A bulk exciton with Rashba coupling in both bands

In effective atomic units, H = ½p² + ½(σ_xp_y − σ_yp_x) − 0.2(τ_xp_y − τ_yp_x) − 1/r describes the relative motion at zero total momentum, with Pauli matrices σ and τ for the two carriers and no exchange. Enclose E, the lowest level with J_z = L_z + (σ_z + τ_z)/2 = 1 and even parity in z, in the 3D continuum.

Bounds are rounded outwards (lower ones down, upper ones up), and each ε up to which W ≥ 0 is proved is rounded down. Gaps and percentages come from the printed numbers.

Without the attraction, H₀ has the lowest band ½p² − √((0.7p_y)² + (0.7p_x)²). Its minimum is at |p| = 0.7, where the energy is E₀ = −0.7²/2 = −0.245.

Absorbing the coupling into a matrix gauge field costs at most (0.49 + 0.49)/2, so the diamagnetic inequality gives E ≥ −0.5 − 0.49 = −0.99. Giving 0.29p² to the attraction puts its lowest level in this sector, n = 1, at −0.5/0.58. Then the band of H₀ − 0.29p² starts at −0.7²/0.84 = −7/12. Together, E ≥ −1.4455. From above, the trial function e^(−λr) with nℓ, m, spin = 1s, 0, ↑↑ has ⟨H⟩ = 0.5λ² − λ, and λ = 1 gives E ≤ −0.5.

To prove E ≥ ε, show that H − ε has no negative eigenvalue. For a share t of the kinetic energy, write H − ε = [t(p² + λ²)/2 − 1/r] + W. The bracket is diagonal in the Sturmians, which are Coulomb functions with the common exponent λ and ⟨1/r⟩ = 1. Its entries are tλn − 1, with n = radial nodes + ℓ + 1, so only the first few are negative. If W ≥ 0, then W ≥ WP(PWP)⁻¹PW for any projector P (Aronszajn), and with P on a few Sturmians that leaves a finite matrix. For one function φ, with w = ⟨s, Wφ⟩ on each Sturmian s, the determinant changes sign, so that one negative eigenvalue is lifted, if ⟨φ, Wφ⟩ + Σw²/(tλn − 1) < 0. Sturmians left out of a table have w = 0.

Take t = 0.52, λ = 1.3 and ε = −0.96. Then the band of H₀ − 0.26p² starts at −0.7²/0.96 = −49/96. That is at least ε + tλ²/2 = −0.5206, so W ≥ 0. For the single Sturmian φ with nℓ, m, spin = 1s, 0, ↑↑,
  Wφ = [0.624/r + 0.115 + ½(σ_xp_y − σ_yp_x) − 0.2(τ_xp_y − τ_yp_x)]φ.
The table has each operator's element between s and φ at λ = 1. By scaling, w is their sum with the weights 0.115/1.3 ≈ 0.088462, 0.5 and −0.2, plus 0.624 for s = φ.
s (nℓ, m, spin) | overlap | σ_xp_y − σ_yp_x | τ_xp_y − τ_yp_x | w | tλn − 1 | w²/(tλn − 1)
1s, 0, ↑↑ | 1 | 0 | 0 | 0.7125 | −0.324 | −1.567
2s, 0, ↑↑ | −√2/2 | 0 | 0 | −0.06255 | 0.352 | 0.01112
2p, 1, ↑↓ | 0 | 0 | −1 | 0.2000 | 0.352 | 0.1136
2p, 1, ↓↑ | 0 | −1 | 0 | −0.5000 | 0.352 | 0.7102
The last column and ⟨φ, Wφ⟩ = 0.7125 add up to −0.020 < 0. That lifts the bracket's only negative entry, so E ≥ −0.96.

A mixture φ = Σ c·s does better, at t = 0.44, λ = 1.3 and ε = −0.823. Then the band of H₀ − 0.22p² starts at −0.7²/1.12 = −0.4375. That covers ε + tλ²/2 = −0.4512. With ⟨X⟩ for ⟨s, Xφ⟩ at λ = 1.3,
  w = ⟨s, Wφ⟩ = 0.728·n·c − 0.022⟨1⟩ + 0.5⟨σ_xp_y − σ_yp_x⟩ − 0.2⟨τ_xp_y − τ_yp_x⟩.
s (nℓ, m, spin) | c | ⟨1⟩ | ⟨σ_xp_y − σ_yp_x⟩ | ⟨τ_xp_y − τ_yp_x⟩ | w | tλn − 1 | w²/(tλn − 1)
1s, 0, ↑↑ | 10 | 7.692 | −3.000 | 1.000 | 5.411 | −0.428 | −68.41
2s, 0, ↑↑ | 0 | −5.439 | 0 | 0 | 0.1197 | 0.144 | 0.10
2p, 1, ↑↓ | −1 | −1.538 | 0 | −10.00 | 0.5778 | 0.144 | 2.318
2p, 1, ↓↑ | 3 | 4.615 | −10.00 | 0 | −0.7335 | 0.144 | 3.736
3s, 0, ↑↑ | 0 | 0 | 1.732 | −0.5774 | 0.9815 | 0.716 | 1.345
3p, 1, ↑↓ | 0 | 0.7692 | 0 | 0 | −0.01692 | 0.716 | 4.0e-4
3p, 1, ↓↑ | 0 | −2.3077 | 0 | 0 | 0.05077 | 0.716 | 0.0036
3d, 2, ↓↓ | 0 | 0 | 2.000 | −6.000 | 2.200 | 0.716 | 6.760
3d, 0, ↑↑ | 0 | 0 | −2.449 | 0.8165 | −1.388 | 0.716 | 2.691
Here Σ cw = 51.33 and the last column sums to −51.46. Their total is negative, so E ≥ −0.823.

Now P takes all Sturmians with n ≤ N. The upper bound is Rayleigh–Ritz's in the same shells, with its own λ, and both are checked in interval arithmetic.
N | functions | λ | t | lower | upper | gap/binding | seconds, given λ
1 | 1 | 1.4 | 0.48 | −0.97 | −0.50 | 0.86 | 0.007
2 | 4 | 1.3 | 0.44 | −0.822 | −0.726 | 0.18 | 0.008
3 | 9 | 1.3 | 0.43 | −0.7934 | −0.7812 | 0.022 | 0.008
5 | 25 | 1.3 | 0.427 | −0.788950 | −0.78871 | 4.4e-4 | 0.01
7 | 49 | 1.3 | 0.427 | −0.7888770 | −0.7888733 | 6.8e-6 | 0.02
10 | 100 | 1.3 | 0.42 | −0.7888758714 | −0.7888758655 | 1.1e-8 | 0.02
λ and t are only roughly tuned in each row, so a row can do worse than an earlier bound. The binding energy obeys 0.5438758655 ≤ E₀ − E ≤ 0.5438758714, and relative gaps use its lower end. The earlier lower bounds fall short of the best upper one by 37% (diamagnetic inequality), 121% (shared kinetic energy), 31% (one-function projection) and 6.3% (mixture).

Perturbation theory from −1/2 adds −0.29 (ℓ = 1) at second order. Its total, −0.79000, is below the best lower bound by 0.21% of the binding energy.

Keeping only the lowest angular momenta, at N = 5 and the same λ, with t searched afresh:
max ℓ | its weight in ψ at N = 10 (uncertified) | lower | upper
0 | 0.6340 | −0.95 | −0.49
1 | 0.2950 | −0.818 | −0.732
2 | 0.0653 | −0.7922 | −0.7841
3 | 0.0049 | −0.78931 | −0.78803

At N = 5 and λ = 1.3, a small t leaves more Sturmians with tλn < 1, and a large t makes W ≥ 0 fail sooner:
t | 1/(tλ) | W ≥ 0 is proved up to ε = | lower
0.04 | 19.2 | −0.2891 | none found
0.1 | 7.69 | −0.3568 | none found
0.2 | 3.85 | −0.4753 | −0.7900
0.427 | 1.80 | −0.7884 | −0.788950
0.71 | 1.08 | −1.4448 | −1.445

The best Ritz function's moments (uncertified), with the first trial's in brackets, are ⟨1/r⟩ ≈ 1.00 (1.00), ⟨r⟩ ≈ 1.49 (1.50), ⟨σ_xp_y − σ_yp_x⟩ ≈ −0.877 (0), ⟨τ_xp_y − τ_yp_x⟩ ≈ 0.682 (0), ⟨σ_z⟩ ≈ 0.470 (1.00) and ⟨σ·τ⟩ ≈ −0.138 (1.00).

Other levels, bounded the same way:
sector | level | lower | upper | level − E ≥ | ≤
J_z = 0, even mirror parity, even in z | 1 | −0.58370 | −0.58369 | 0.20517 | 0.20519
J_z = 0, odd mirror parity, even in z | 1 | −0.88872 | −0.88871 | −0.09985 | −0.09983
J_z = 2, even in z | 1 | −0.48964 | −0.48963 | 0.29923 | 0.29925

The sector's lowest level of H + g(σ_xp_y − σ_yp_x) is concave in g, and its slope is the mean ⟨σ_xp_y − σ_yp_x⟩. So the chords between lower bounds at ±g and E ≤ −0.7888758655 enclose that mean.
g | lower at g | lower at −g | mean ≥ | ≤
0.1 | −0.8822098051 | −0.7071170157 | −0.94 | −0.81
0.01 | −0.7977065608 | −0.7801604535 | −0.884 | −0.871
0.002 | −0.7906328228 | −0.7871235308 | −0.8785 | −0.8761